The binding threshold of a sum of exponentials

(a) A particle in three dimensions has H = −∇² + V with V = gP and P = e^(−2r) − 2e^(−3r) (ħ²/2m = 1). Enclose the coupling g* > 0 above which it has a negative level.
(b) As in (a), with P = e^(−2r) − (5/2)e^(−3r).
(c) As in (a), with P = e^(−2r) − 5e^(−3r).

Bounds are rounded outwards (lower ones down, upper ones up). Gaps and percentages come from the rounded numbers as printed.

(a) A lowest bound state would be nodeless, and so lie among s states. On u = rψ, with u(0) = 0, H acts as −u″ + Vu. Put z = 1 − e^(−r) ∈ (0, 1), so that z′ = 1 − z and P = −1 + 4z − 5z² + 2z³. For real W(r), integrating ‖u′ + Wu‖² by parts gives H = A†A + U, with A = d/dr + W and U = V + W′ − W² (it is enough to treat u that vanish near r = 0). As A†A ≥ 0, H ≥ inf U, and a number lies under U if the difference can be written with no negative term. If U ≥ 0 at some g, nothing binds there or at any smaller g.

At g = 24, W = −1/z + 3 − 3z + z² has
  W′ = 1/z² − 1/z − 3 + 5z − 2z² and W² = 1/z² − 6/z + 15 − 20z + 15z² − 6z³ + z⁴
  zU = 5 − 42z + 121z² − 137z³ + 54z⁴ − z⁵ = (1 − z)²[(z − 1/3)²(791/24 − z) + (147/8)(z − 17/63)²] ≥ 0
so g* ≥ 24.

Take u = φ = z e^(−2r). Averaging over the normalized φ², ⟨zⁿ⁺¹⟩/⟨zⁿ⟩ = (n + 3)/(n + 7), so ⟨1/z²⟩ = 15, ⟨1/z⟩ = 3, ⟨z⟩ = 3/7, ⟨z²⟩ = 3/14 and ⟨z³⟩ = 5/42. Then
  kinetic = ⟨1/z² − 6/z + 9⟩ = 15 − 18 + 9 = 6
  potential/g = ⟨−1 + 4z − 5z² + 2z³⟩ = −1 + 12/7 − 15/14 + 5/21 = −5/42
so it binds once g > 6/(5/42) = 252/5, and g* ≤ 252/5 = 50.4.

So 24.0 ≤ g* ≤ 50.4, a gap of 54% of g* itself. Numerically (uncertified) g* ≈ 48.84. On the same scale the lower bound misses it by 51%, and the upper by 3.2%.

(b) Put z = 1 − e^(−r) ∈ (0, 1), so that z′ = 1 − z and P = −3/2 + 11z/2 − 13z²/2 + 5z³/2.

At g = 11, W = −1/z + 2 − z has
  W′ = 1/z² − 1/z − 1 + z and W² = 1/z² − 4/z + 6 − 4z + z²
  zU = 3 − 47z/2 + 131z²/2 − 145z³/2 + 55z⁴/2 = (1 − z)²[(55/2)(z − 7/22)² + 19/88] ≥ 0
so g* ≥ 11.

Take u = φ = z e^(−r). Averaging over the normalized φ², ⟨zⁿ⁺¹⟩/⟨zⁿ⟩ = (n + 3)/(n + 5), so ⟨1/z²⟩ = 6, ⟨1/z⟩ = 2, ⟨z⟩ = 3/5, ⟨z²⟩ = 2/5 and ⟨z³⟩ = 2/7. Then
  kinetic = ⟨1/z² − 4/z + 4⟩ = 6 − 8 + 4 = 2
  potential/g = ⟨−3/2 + 11z/2 − 13z²/2 + 5z³/2⟩ = −3/2 + 33/10 − 13/5 + 5/7 = −3/35
so it binds once g > 2/(3/35) = 70/3, and g* ≤ 70/3 < 23.4.

So 11.0 ≤ g* ≤ 23.4, a gap of 57% of g* itself. Numerically (uncertified) g* ≈ 21.60. On the same scale the lower bound misses it by 49%, and the upper by 8.3%.

(c) Put z = 1 − e^(−r) ∈ (0, 1), so that z′ = 1 − z and P = −4 + 13z − 14z² + 5z³.

At g = 2, W = 2/3 − 2/(3z) has
  W′ = 2/(3z²) − 2/(3z) and W² = 4/(9z²) − 8/(9z) + 4/9
  z²U = 2/9 + 2z/9 − 76z²/9 + 26z³ − 28z⁴ + 10z⁵ = (1 − z)[10z(z − 2/5)²(1 − z) + (8/5)(z − 13/36)² + 11/810] ≥ 0
so g* ≥ 2.

At g = 3, W = −1/z + 2 − z has
  W′ = 1/z² − 1/z − 1 + z and W² = 1/z² − 4/z + 6 − 4z + z²
  zU = 3 − 19z + 44z² − 43z³ + 15z⁴ = (1 − z)²[15(z − 13/30)² + 11/60] ≥ 0
so g* ≥ 3.

Take u = φ = z e^(−r/2). Averaging over the normalized φ², ⟨zⁿ⁺¹⟩/⟨zⁿ⟩ = (n + 3)/(n + 4), so ⟨1/z²⟩ = 3, ⟨1/z⟩ = 3/2, ⟨z⟩ = 3/4, ⟨z²⟩ = 3/5 and ⟨z³⟩ = 1/2. Then
  kinetic = ⟨1/z² − 3/z + 9/4⟩ = 3 − 9/2 + 9/4 = 3/4
  potential/g = ⟨−4 + 13z − 14z² + 5z³⟩ = −4 + 39/4 − 42/5 + 5/2 = −3/20
so it binds once g > (3/4)/(3/20) = 5, and g* ≤ 5.

So 3.00 ≤ g* ≤ 5.00, a gap of 45% of g* itself. Numerically (uncertified) g* ≈ 4.462. On the same scale the lower bounds 2.00 and 3.00 miss it by 55% and 33%, and the upper by 12%.